A particle in a convex pentagon

The vertices are A(0, 0), B(4, 0), C(4, 3), D(1, 3) and E(0, 1). Bound the lowest eigenvalue λ of the continuum −∇² with hard walls.

Bounds are rounded outwards (lower ones down, upper ones up), and mean energies are rounded up. Gaps and errors come from the printed bounds.

Each side has a linear function d that vanishes on it, and a point's distance from it is d/|∇d|.

side | function | length | value at (2, 3/2) | length/distance
AB | d₁ = y | 4 | 3/2 | 8/3
BC | d₂ = 4 − x | 3 | 2 | 3/2
CD | d₃ = 3 − y | 3 | 3/2 | 2
DE | d₄ = 2x + 1 − y | √5 | 7/2 | 10/7
EA | d₅ = x | 1 | 2 | 1/2

The area is S = 11, the perimeter P = 13.236, and the last column adds up to Q = 8.0952. As d₁ + d₃ = 3, the inradius is R ≤ 3/(1 + 1) ≤ 1.500. With j = 2.4048255… the first zero of J₀, the classical inequalities for convex regions give:

name | inequality | bound
Hersch | λ ≥ (π/2R)² | 1.096
Makai | λ ≥ (πP/4S)² | 0.8931
Faber–Krahn | λ ≥ πj²/S | 1.651
Pólya–Szegő | λ ≤ j²Q/2S | 2.129
Pólya | λ ≤ (πP/2S)² | 3.573

Next, |∇ψ|² = (∂yψ)² + (∂xψ)². The longest chords in these directions are 3×(0, 1) (between D and (1, 0)) and 4×(1, 0) (between E and (4, 1)). On a chord t×v, the squared derivative along v costs at least π²/t², so λ ≥ π²(1/9 + 1/16) ≥ 1.713.

Barta's bound is the infimum of −∇²φ/φ for a positive φ. With φ = d₁ d₂ d₃^0.9 d₄^0.3 d₅^0.7 that ratio is

0.09/d₃² + 1.05/d₄² + 0.21/d₅² + 1.8/(d₁d₃) + 0.6/(d₁d₄) + 1.2/(d₂d₄) + 1.4/(d₂d₅) − 0.54/(d₃d₄) − 0.84/(d₄d₅).

Exact Bernstein coefficients on 12 triangles show it to be at least 1.38. At (2.1, 1.5), where d = (1.5, 1.9, 1.5, 3.7, 2.1), it is 1.389. This bound is below Faber–Krahn's.

Crouzeix–Raviart elements prove λ₂ ≥ 3.95, so Temple's bound is mean − variance/(3.95 − mean). The trial states are d₁d₂d₃d₄d₅ times a polynomial. The mean energy and variance below belong to the polynomial that is best for Temple, and Rayleigh's upper bound has its own.

degree | terms | mean | variance | Temple | Rayleigh | gap/Rayleigh | time
0 | 1 | 2.1174 | 1.546 | 1.273 | 2.1174 | 40% | 6 ms
1 | 3 | 1.933 | 0.575 | 1.647 | 1.905 | 14% | 8 ms
2 | 6 | 2.102 | 0.587 | 1.784 | 1.866 | 4.4% | 6 ms
4 | 15 | 2.165 | 0.609 | 1.823 | 1.851 | 1.5% | 10 ms
6 | 28 | 2.1184 | 0.525 | 1.831 | 1.848 | 0.92% | 20 ms
8 | 45 | 2.0982 | 0.488 | 1.834 | 1.84629 | 0.67% | 40 ms

Lehmann–Goerisch with 421 quintic finite-element functions gives 1.845644 ≤ λ ≤ 1.845646. Measured from the latter, Temple's error at degree 8 is about 18 times Rayleigh's. At E, with 153.4°, ψ grows as r^1.17, but these polynomials as r².